Delsarte–Yudin bounds for 44 axes on ℝP¹⁰ with the Riesz repulsion 1/√r

N = 44 undirected axes in ℝ¹¹ act as classical particles. Two at an angle θ have the distance r = sin θ. The energy E sums 1/√r over all 946 pairs, and E₀ is its minimum.

Bounds are rounded outwards (lower ones down, upper ones up). Gaps come from the printed bounds.

With t = cos²θ, a pair has f(t) = 1/(1 − t)^(1/4). The zonal polynomials of ℝP¹⁰ are P₁ = (11t − 1)/10, P₂ = (65t² − 26t + 1)/40, P₃ = (323t³ − 255t² + 45t − 1)/112, P₄ = (7429t⁴ − 9044t³ + 3230t² − 340t + 5)/1280, … By the addition theorem, each structure factor S_k = 1 + (1/22) Σ_pairs P_k(t) is a sum of squares. For h = Σ c_k P_k,
E = 968 c₀ − 22 h(1) + Σ_pairs (f − h) + 22 Σ_(k≥1) c_k S_k,
so E₀ ≥ 968 c₀ − 22 h(1) if h ≤ f and c₁, c₂, … ≥ 0.

Where should h touch f? The uniform moments are ⟨t^j⟩ = 1/11, 3/143, … If S₁ to S_m vanished, a particle's 43 partners would have Σ t^j = 44⟨t^j⟩ − 1 = 3, −1/13, … up to j = m. Rule m, the Gauss or Radau quadrature for these sums, puts w partners at each root t of a polynomial. As f's derivatives are nonnegative, its Hermite interpolant there is an h ≤ f. Each has c_k ≥ 0, and proves E₀ ≥ 22 Σ w f. The last column is the rule's own 1 + Σ w P_(m+1)(t), which no real configuration can make negative. All entries are calculated from the unrounded t and w.
m | polynomial | t (w) | f(t) | lower bound | S_(m+1)
1 | 43t − 3 | 0.070 (43) | 1.018 | 963.259 | 0.47
At m = 2, the rule has a root outside (0, 1). Rule 1 has S₃ = 1.4, S₄ = 0.80, S₅ = 1.1, S₆ = 0.98, S₇ = 1.0, and nothing negative up to k = 12, so by duality those degrees add nothing.

The tangent at t = 0.07 is, to 6 decimals,
h = 1.018308 + 0.273739(t − 0.07)
= 0.999147 + 0.273739t
= 1.024032 + 0.248853 P₁.
Here f − h = (t − 0.07)² f⁽²⁾(ξ)/2 ≥ 0, h(1) = 1.272885 and E₀ ≥ 963.25.

The best of 1000 numerical descents has, numerically, 9 kinds of site, with t from 0 to 0.183. Its verified energy gives 963.259 ≤ E₀ ≤ 963.367. Random positions average 971.847, so the correlation energy (the amount that the upper bound saves) is 8.480. Relative to the correlation energy, the gap is 1.3% at degree 1.

Of the remaining gap of 0.108, Σ (f − h) supplies 97.9% (all shares are uncertified, and from unrounded values). Here the trial's pairs are assigned to the relaxed optimum's nearest shell in t:
r | partners, relaxed | partners, trial | share of gap
0.964 | 43.0 | 43 | 97.9%
The S_k supply 2.1%. Forbidding P_k at degree 1 adds the last column to the relative gap. A 0 means zero within the solvers' tolerance.
k | c_k | relaxed S_k | trial S_k | share of gap | loss
1 | 0.249 | 0 | 0.00041 | 2.1% | 204%

No slack term can exceed the gap, so a ground state has every r ≥ 0.61 (by interval bounds on the last f − h; the trial's least is 0.904) and S₁ ≤ 0.108/(22c₁) ≤ 0.020.